Weighted clusters for the spin-1 XXZ model on the square lattice, Δ = 3

Spins 1 sit on the infinite square lattice. Its 2D cell has one site (A), and A(1,0) is A shifted by (1,0) cells. Each cell's two bonds are equivalent, with J = 1: A–A(1,0), A–A(0,1).
H = Σ J (SˣᵢSˣⱼ + SʸᵢSʸⱼ + Δ SᶻᵢSᶻⱼ) counts each bond once, with Δ = 3 and ħ = 1. Bound the ground-state energy per site, e.

Bounds are rounded outwards (lower ones down, upper ones up), and the levels in the term-by-term sum down; a tiny safety margin can shift even round values. Gaps and percentages come from the printed numbers.

Let t be the mean of ⟨SˣSˣ + SʸSʸ⟩ over the bonds and z that of ⟨SᶻSᶻ⟩ over the bonds. Then e = 2t + 6z. One bond splits by its total Sᶻ, with levels −1.5 ± √4.25, −3, −1, 1, 3. Term by term, e ≥ −2 × 3.5616 = −7.1232.

Any state bounds e from above. These repeat a unit along the given cell vectors, perhaps with commuting or disjoint gates on top, so that interval arithmetic can evaluate them on the infinite lattice.
optimized unit | repeated by | e ≤
two unentangled spins | (1,1) (1,−1) | −6 + 10⁻⁶
two spins with 4 commuting gates exp(−iθSᶻSᶻ), one a bond, in local axes | (1,1) (1,−1) | −6.0943
one 10-site cluster | (3,−1) (1,3) | −6.0622
two 9-site clusters joined by four 3-site and three 2-site gates | (4,2) (3,−3) | −6.0868

For Anderson's cluster bound, spread one cell's total couplings, 2 for t and 6 for z, over the matching terms in a cluster, to make an operator W. Averaged over its symmetry copies, ⟨W⟩ = e in the ground state, so e ≥ λ for its lowest eigenvalue λ. The weights can be tuned, and other terms added with weights that cancel over equivalent places, since neither changes that average. These are five of 17 clusters tried with tuned weights, each the best trade-off of bound and simplicity in its size range, except II, picked as a weaker contrast:
I, A with three of its four neighbours: A, A(−1,0), A(0,1), A(0,−1)
II, a square: A, A(1,0), A(1,1), A(0,1)
III, A with its four neighbours: A, A(1,0), A(−1,0), A(0,1), A(0,−1)
IV, A with its four neighbours and two further sites: A, A(−1,0), A(1,0), A(0,1), A(0,−1), A(−1,1), A(−1,−1)
V, A with its four neighbours and four further sites: A, A(1,0), A(−1,0), A(0,1), A(0,−1), A(1,1), A(1,−1), A(−1,1), A(−1,−1)

The table has certified lower bounds on e, with the number of free weights in brackets. The gap is from a row's best bound to the best trial state's energy, relative to that energy's magnitude, 6.0943.
cluster | sites | bonds | equal weights | tuned weights | added one- and two-site terms | added three-site terms | gap | seconds
I | 4 | 3 | −6.2240 | −6.2240 (2) | −6.1446 (5) | −6.1446 (7) | 0.83% | 0.3
II | 4 | 4 | −6.2483 | none free | none free | none free | 2.5% | 0.2
III | 5 | 4 | −6.1674 | none free | −6.1008 (1) | none free | 0.11% | 0.7
IV | 7 | 8 | −6.1681 | −6.1148 (8) | −6.0987 (31) | −6.0983 (127) | 0.066% | 44
V | 9 | 12 | −6.1505 | −6.1129 (2) | −6.0979 (11) | not run | 0.059% | 10
On V, tuned weights close 67% of the gap from −6.1505 and added one- and two-site terms 27%.

Number the sites of IV from 1 to 7. Each row's terms share its weight evenly.
for | terms | equal weight | mean in a ground state of that W | tuned weight
t | 1–2 | 0.25 | −0.119 | 0.4
t | 1–3 | 0.25 | −0.169 | 0.3
t | 1–4, 1–5 | 0.5 | −0.139 | 0.6
t | 2–6, 2–7 | 0.5 | −0.173 | 0.6
t | 4–6, 5–7 | 0.5 | −0.228 | 0.1
z | 1–2 | 0.75 | −0.965 | 3.9
z | 1–3 | 0.75 | −0.980 | 0.1
z | 1–4, 1–5 | 1.5 | −0.967 | 1.9
z | 2–6, 2–7 | 1.5 | −0.969 | 1.8
z | 4–6, 5–7 | 1.5 | −0.975 | −1.7
Equal weights let t be −0.228 on 4–6 but −0.119 on the equivalent 1–2. Tuning gives these two terms the weights 0.050 and 0.40, and both means become −0.119 in a mixture of the tuned W's lowest states. For total Sᶻ = 0, 1, 2, 3, 4, W's lowest levels are −6.0634, −6.1157, −6.0970, −6.0684, −6.0196, and no other sector goes below the least of them. With these rounded weights, interval Cholesky factorization proves W ≥ −6.1158, so e ≥ −6.1158. The table's −6.1148 comes from a separate certificate, with the weights tuned to seven decimals.

That optimum still tells apart operators that the lattice makes equivalent. Added terms equalize the set below, the best of up to four tried, using two of the 23 further free weights.
added terms | mean beforehand | weight
Sᶻ₁Sᶻ₆, Sᶻ₁Sᶻ₇ | 0.973 | −2.8
Sᶻ₂Sᶻ₄, Sᶻ₂Sᶻ₅ | 0.980 | 0.9
Sᶻ₃Sᶻ₄, Sᶻ₃Sᶻ₅ | 0.980 | 1.9
The ten earlier weights are now 0.4, 0.5, 0.9, 0.1, 0.1, 2.2, 2, 4.5, −1.2, −1.5. With this rounding, W ≥ −6.1006, so e ≥ −6.1006, a gain of 0.0152. The table's −6.0987 comes from a separate certificate, with all 31 free weights tuned to seven decimals.

The best lower bound is the table's entry for V with added one- and two-site terms, whose certificate isn't printed. So −6.0979 ≤ e ≤ −6.0943, which is 0.0943 to 0.0979 below the unentangled state's −6. Quantum Monte Carlo on 900 sites at temperature 1/20 gives an uncertified −6.0976 ± 0.0009.
uncertified mean | optimum of cluster V | best trial state | difference × coefficient in e
t | −0.1006 | −0.0935 | 0.0142
z | −0.9828 | −0.9846 | −0.0108
The last column adds up to 0.0034, which differs from cluster V's gap of 0.0036 owing to rounding.

Retuning cluster IV, without added terms, at other values of Δ gives these bounds, beside its uncertified means:
Δ | e ≥ | t | z
0 | −2.1814 | −1.09 | −0.11
1 | −2.5001 | −1.00 | −0.25
2 | −4.1803 | −0.20 | −0.95
4 | −8.0849 | −0.09 | −0.99
5 | −10.0675 | −0.07 | −0.99
7 | −14.0479 | −0.05 | −1.00
Used as a trial state at another Δ, the original ground state has energy e + (2z)(Δ − 3), which can't be below that row's bound. Since e ≤ −6.0943, Δ = 5 gives z ≥ (−10.0675 + 6.0943)/4 ≥ −0.994 and Δ = 2 gives z ≤ (−4.1803 + 6.0943)/(−2) ≤ −0.957.